The zero-point energy of springs on the complete bipartite graph of 3 + 3 sites

Each site has a position x and a momentum p = −i∂/∂x. Enclose the lowest eigenvalue E₀ of
  (a) 2H = Σ pᵢ² + 4x₁² + 4x₂² + 4x₃² + 4x₄² + 4x₅² + 4x₆² + (x₁ − x₄)² + (x₁ − x₅)² + (x₁ − x₆)² + (x₂ − x₄)² + (x₂ − x₅)² + (x₂ − x₆)² + (x₃ − x₄)² + (x₃ − x₅)² + (x₃ − x₆)²
  (b) 2H = Σ pᵢ² + x₁² + x₂² + x₃² + x₄² + x₅² + x₆² + 4(x₁ − x₄)² + 2(x₁ − x₅)² + 2(x₁ − x₆)² + 2(x₂ − x₄)² + 4(x₂ − x₅)² + 4(x₂ − x₆)² + 2(x₃ − x₄)² + 4(x₃ − x₅)² + 4(x₃ − x₆)²

Bounds are rounded outwards (lower ones down, upper ones up), and the rounded matrix W has its diagonal lowered where the proof needs it. Percentages come from the rounded numbers as printed.

(a) The potential is xᵀKx/2, with K = [[7, 0, 0, −1, −1, −1], [0, 7, 0, −1, −1, −1], [0, 0, 7, −1, −1, −1], [−1, −1, −1, 7, 0, 0], [−1, −1, −1, 0, 7, 0], [−1, −1, −1, 0, 0, 7]]. Dropping the springs gives E₀ ≥ 6, and a product of Gaussians gives E₀ ≤ ½Σ√Kᵢᵢ = 3√7 ≤ 7.9373. The exact answer is ½ tr √K, so let W be a rounded, symmetric √K. With A = ∇ + Wx and R = K − W², 2H = A†·A + ΣWᵢᵢ + xᵀRx. If R is diagonally dominant then R ⪰ 0, and ½ tr W is a lower bound. The energy of the state exp(−xᵀWx/2) exceeds that by ¼ tr(RW⁻¹), which is at most (tr R)/(4w) if W ⪰ w > 0.

Take W = [[2.5, 0, 0, −0.2, −0.2, −0.2], [0, 2.5, 0, −0.2, −0.2, −0.2], [0, 0, 2.5, −0.2, −0.2, −0.2], [−0.2, −0.2, −0.2, 2.5, 0, 0], [−0.2, −0.2, −0.2, 0, 2.5, 0], [−0.2, −0.2, −0.2, 0, 0, 2.5]].
Then R = [[0.63, −0.12, −0.12, 0, 0, 0], [−0.12, 0.63, −0.12, 0, 0, 0], [−0.12, −0.12, 0.63, 0, 0, 0], [0, 0, 0, 0.63, −0.12, −0.12], [0, 0, 0, −0.12, 0.63, −0.12], [0, 0, 0, −0.12, −0.12, 0.63]], whose diagonal dominates by 0.39, 0.39, 0.39, 0.39, 0.39, 0.39. So E₀ ≥ 7.5. Gershgorin's discs give w = 1.9, and E₀ ≤ 7.5 + 3.78/(4·1.9) = 3039/380 ≤ 7.9974, which does not improve on the earlier upper bound.

Take W = [[2.6, −0.02, −0.02, −0.2, −0.2, −0.2], [−0.02, 2.6, −0.02, −0.2, −0.2, −0.2], [−0.02, −0.02, 2.6, −0.2, −0.2, −0.2], [−0.2, −0.2, −0.2, 2.6, −0.02, −0.02], [−0.2, −0.2, −0.2, −0.02, 2.6, −0.02], [−0.2, −0.2, −0.2, −0.02, −0.02, 2.6]].
Then R = [[0.1192, −0.0164, −0.0164, 0.024, 0.024, 0.024], [−0.0164, 0.1192, −0.0164, 0.024, 0.024, 0.024], [−0.0164, −0.0164, 0.1192, 0.024, 0.024, 0.024], [0.024, 0.024, 0.024, 0.1192, −0.0164, −0.0164], [0.024, 0.024, 0.024, −0.0164, 0.1192, −0.0164], [0.024, 0.024, 0.024, −0.0164, −0.0164, 0.1192]], whose diagonal dominates by 0.0144, 0.0144, 0.0144, 0.0144, 0.0144, 0.0144. So E₀ ≥ 7.8. Gershgorin's discs give w = 1.96, and E₀ ≤ 7.8 + 0.7152/(4·1.96) ≤ 7.8913.

Hence 7.8 ≤ E₀ ≤ 7.8913, a gap of 4.8% of the upper bound on what the springs add (7.8913 − 6 = 1.8913). Numerically (uncertified) E₀ ≈ 7.8726, so the lower bound has 80% of the slack.

(b) Now K = [[9, 0, 0, −4, −2, −2], [0, 11, 0, −2, −4, −4], [0, 0, 11, −2, −4, −4], [−4, −2, −2, 9, 0, 0], [−2, −4, −4, 0, 11, 0], [−2, −4, −4, 0, 0, 11]]. Without springs, E₀ ≥ 3, and a product of Gaussians gives E₀ ≤ ½Σ√Kᵢᵢ = 3 + 2√11 ≤ 9.6333.

Keeping only the diagonal and the bonds, take W = [[2.4, 0, 0, −0.7, −0.4, −0.4], [0, 2.7, 0, −0.4, −0.7, −0.7], [0, 0, 2.7, −0.4, −0.7, −0.7], [−0.7, −0.4, −0.4, 2.4, 0, 0], [−0.4, −0.7, −0.7, 0, 2.7, 0], [−0.4, −0.7, −0.7, 0, 0, 2.7]].
Then R = [[2.43, −0.84, −0.84, −0.64, 0.04, 0.04], [−0.84, 2.57, −1.14, 0.04, −0.22, −0.22], [−0.84, −1.14, 2.57, 0.04, −0.22, −0.22], [−0.64, 0.04, 0.04, 2.43, −0.84, −0.84], [0.04, −0.22, −0.22, −0.84, 2.57, −1.14], [0.04, −0.22, −0.22, −0.84, −1.14, 2.57]], whose diagonal dominates by 0.03, 0.11, 0.11, 0.03, 0.11, 0.11. So E₀ ≥ 7.8. Gershgorin's discs give w = 0.9, and E₀ ≤ 7.8 + 15.14/(4·0.9) = 2161/180 ≤ 12.0056, which does not improve on the earlier upper bound.

Take W = [[2.8, −0.15, −0.15, −0.75, −0.4, −0.4], [−0.15, 3.05, −0.2, −0.4, −0.7, −0.7], [−0.15, −0.2, 3.05, −0.4, −0.7, −0.7], [−0.75, −0.4, −0.4, 2.8, −0.15, −0.15], [−0.4, −0.7, −0.7, −0.15, 3.05, −0.2], [−0.4, −0.7, −0.7, −0.15, −0.2, 3.05]].
Then R = [[0.2325, −0.0125, −0.0125, −0.04, −0.0625, −0.0625], [−0.0125, 0.495, 0.0575, −0.0625, −0.13, −0.13], [−0.0125, 0.0575, 0.495, −0.0625, −0.13, −0.13], [−0.04, −0.0625, −0.0625, 0.2325, −0.0125, −0.0125], [−0.0625, −0.13, −0.13, −0.0125, 0.495, 0.0575], [−0.0625, −0.13, −0.13, −0.0125, 0.0575, 0.495]], whose diagonal dominates by 0.0425, 0.1025, 0.1025, 0.0425, 0.1025, 0.1025. So E₀ ≥ 8.9. Gershgorin's discs give w = 0.9, and E₀ ≤ 8.9 + 2.445/(4·0.9) = 2299/240 ≤ 9.5792.

Hence 8.9 ≤ E₀ ≤ 9.5792, a gap of 10% of the upper bound on what the springs add (9.5792 − 3 = 6.5792). Numerically E₀ ≈ 9.1056, so the upper bound has 70% of the slack.